A ±J spin glass on the diamond lattice, repeating every 24 sites

The infinite diamond lattice has sites (0,0,0), (1,1,1), repeated with periods (2,2,0), (2,0,2) and (0,2,2), with metric R² = x² + y² + z². Spins σ = ±1 have H = −Σ J σσ′, with bonds on the pairs at R² = 3. The couplings have periods (6,6,0), (4,0,4) and (0,4,4). A cell's sites are a (0,0,0), b (2,2,0), c (4,4,0), d (1,1,1), e (3,3,1), f (5,5,1), g (2,0,2), h (0,2,2), i (4,2,2), j (2,4,2), k (6,4,2), l (4,6,2), m (3,1,3), n (1,3,3), o (5,3,3), p (3,5,3), q (7,5,3), r (5,7,3), s (2,2,4), t (4,4,4), u (6,6,4), v (3,3,5), w (5,5,5), x (7,7,5). Two letters name a bond, which may cross into the next cell. Unless listed, J = 1.

Sample 1: J = −1 on am, be, bp, ce, cq, ej, hn, io, iw, kx, lr, lx, ms, uw.
Sample 2: J = −1 on am, bd, bo, bp, cq, dg, dh, ej, gm, gq, gv, im, io, jp, ko, kq, ms, ns, pt, sv, tv, ux.
Sample 3: J = −1 on ad, fl, hv, kx, uw.
Sample 4: J = −1 on ad, bd, be, bo, bp, ce, dg, ei, ej, fl, hr, hv, im, io, iw, jn, jp, jw, kq, ms, pt, qu, tv.

Bound each sample's ground-state energy per cell, E₀, over all configurations of the infinite lattice.

Per cell, E = −S + 2W, where S is the sum of the strengths |J|, and W is that sum over the broken (positive) terms. A loop with a negative product of J is frustrated: it must break a bond. If such loops are weighted so that those through each term add to at most its strength, their total weight is at most W. Those tried here repeat no letter, and loops must close in the infinite lattice.

Sample 1 has S = 48. Its shortest candidates have 6 terms (adbpjn, adhrlf, afcrhn, afkxsn, aflxsm, bdgmie, bdgvtp, bdhnje, becqko, beiwtp, boiwjp, bokxlp, ceiwur, cfkxur, cqgvhr, fkqurl, gmiwtv, gmsxuq, gqkxsv, hnjwtv, hnsxur, kotwuq), and the best weights give W ≥ 233/39. Allowing up to 8 terms (58 candidates) gives 6.
The certificate puts weight 1/2 on adhrlf, adbpjn, afkxsn, becqko, bokxlp, cqgvhr, ceiwur, fkqurl, gmsxuq, gmiwtv, hnjwtv, bdhnsmie. So E₀ ≥ −48 + 2·6 = −36.
Setting σ = +1 only on e, i, m, q, r, u, x, and reversing all spins with each step of (6,6,0), breaks af, bp, cr, gm, hn, kq, so W = 6 and E₀ = −36. The shortest loops proved 99.6% of W. A ground state can break terms with spare strength only at zero density, and here these are am, cf, dg, ej, io, jp, jw, lp, lx, ot, pt, sv, uw, ux.

Sample 2 has S = 48. Its shortest candidates have 6 terms (adboim, adbpjn, adgqkf, adhrlf, afkxsn, amgvhn, bdhnje, becrlp, bokxlp, cfkxur, cqgvhr, dgmsnh, dgqurh, fkqurl, hnjwtv, hrlxsv, imsvto, iokxuw, jnsvtp, lptwur), and the best weights give W ≥ 17/3. Breaking gq, hn, kx, lr, tv in 2/3 of the cells and ad, bd, bp, hv, io, ns, ru in 1/3 of the cells would pay for these, but gives afcrhvgm only 1/3 of a break. Allowing up to 8 terms (56 candidates) gives 6.
The certificate puts weight 1 on adboiwjn, afcrhvgm, becqkxlp, dgquxsnh, eimsvtpj, fkotwurl. So E₀ ≥ −48 + 2·6 = −36.
Setting σ = +1 only on h, j, m, n, o, q, r, t, u, w, and reversing all spins with each step of (0,4,4), breaks bd, dg, hv, kx, lr, sv, so W = 6 and E₀ = −36. The shortest loops proved 94% of W.

Sample 3 has S = 48. Its shortest candidates have 6 terms (adboim, adbpjn, adgqkf, adgvsn, afkxsn, aflxsm, amgvhn, bdhvto, bokxlp, ceiwur, cejplf, cejwuq, cfkxur, cflxuq, cqgvhr, cqkxlr, fkotpl, fkqurl, gqkxsv, hnjwtv, hrlxsv, jplxuw, kotwuq, lptwur), and the best weights give W ≥ 5.
The certificate puts weight 1 on adboim, afkxsn, cqgvhr, cejplf, kotwuq. So E₀ ≥ −48 + 2·5 = −38.
Setting σ = +1 on the whole cell breaks ad, fl, hv, kx, uw, so W = 5 and E₀ = −38. Strength is spare on be, bp, dg, dh, ei, gm, hn, iw, jn, jw, lr, lx, ms, pt, ru, sv, tv, ux.

Sample 4 has S = 48. Its shortest candidates have 6 terms (adboim, adbpjn, adgqkf, adhrlf, adhvsm, afcrhn, amgvhn, bdgmie, bdgvtp, becrlp, beiwtp, ceiokf, ceiwur, cqkxlr, dgqurh, eimsnj, eiotpj, fkqurl, gmiwtv, gqkxsv, hnsxur, lptwur), and the best weights give W ≥ 5.
The certificate puts weight 1 on adgqkf, becrlp, eiotpj, gmiwtv, hnsxur. So E₀ ≥ −48 + 2·5 = −38.
Setting σ = +1 only on a, d, e, h, i, l, n, p, q, s, v, and reversing all spins with each step of (6,6,0) or (4,0,4), breaks ad, ei, gv, hr, lr, so W = 5 and E₀ = −38. Strength is spare on am, an, bd, bo, cf, cq, dh, fl, hv, jn, jw, ko, kx, lx, ms, qu, sv, uw.

All this took 0.8 s, with the cell's loops already listed.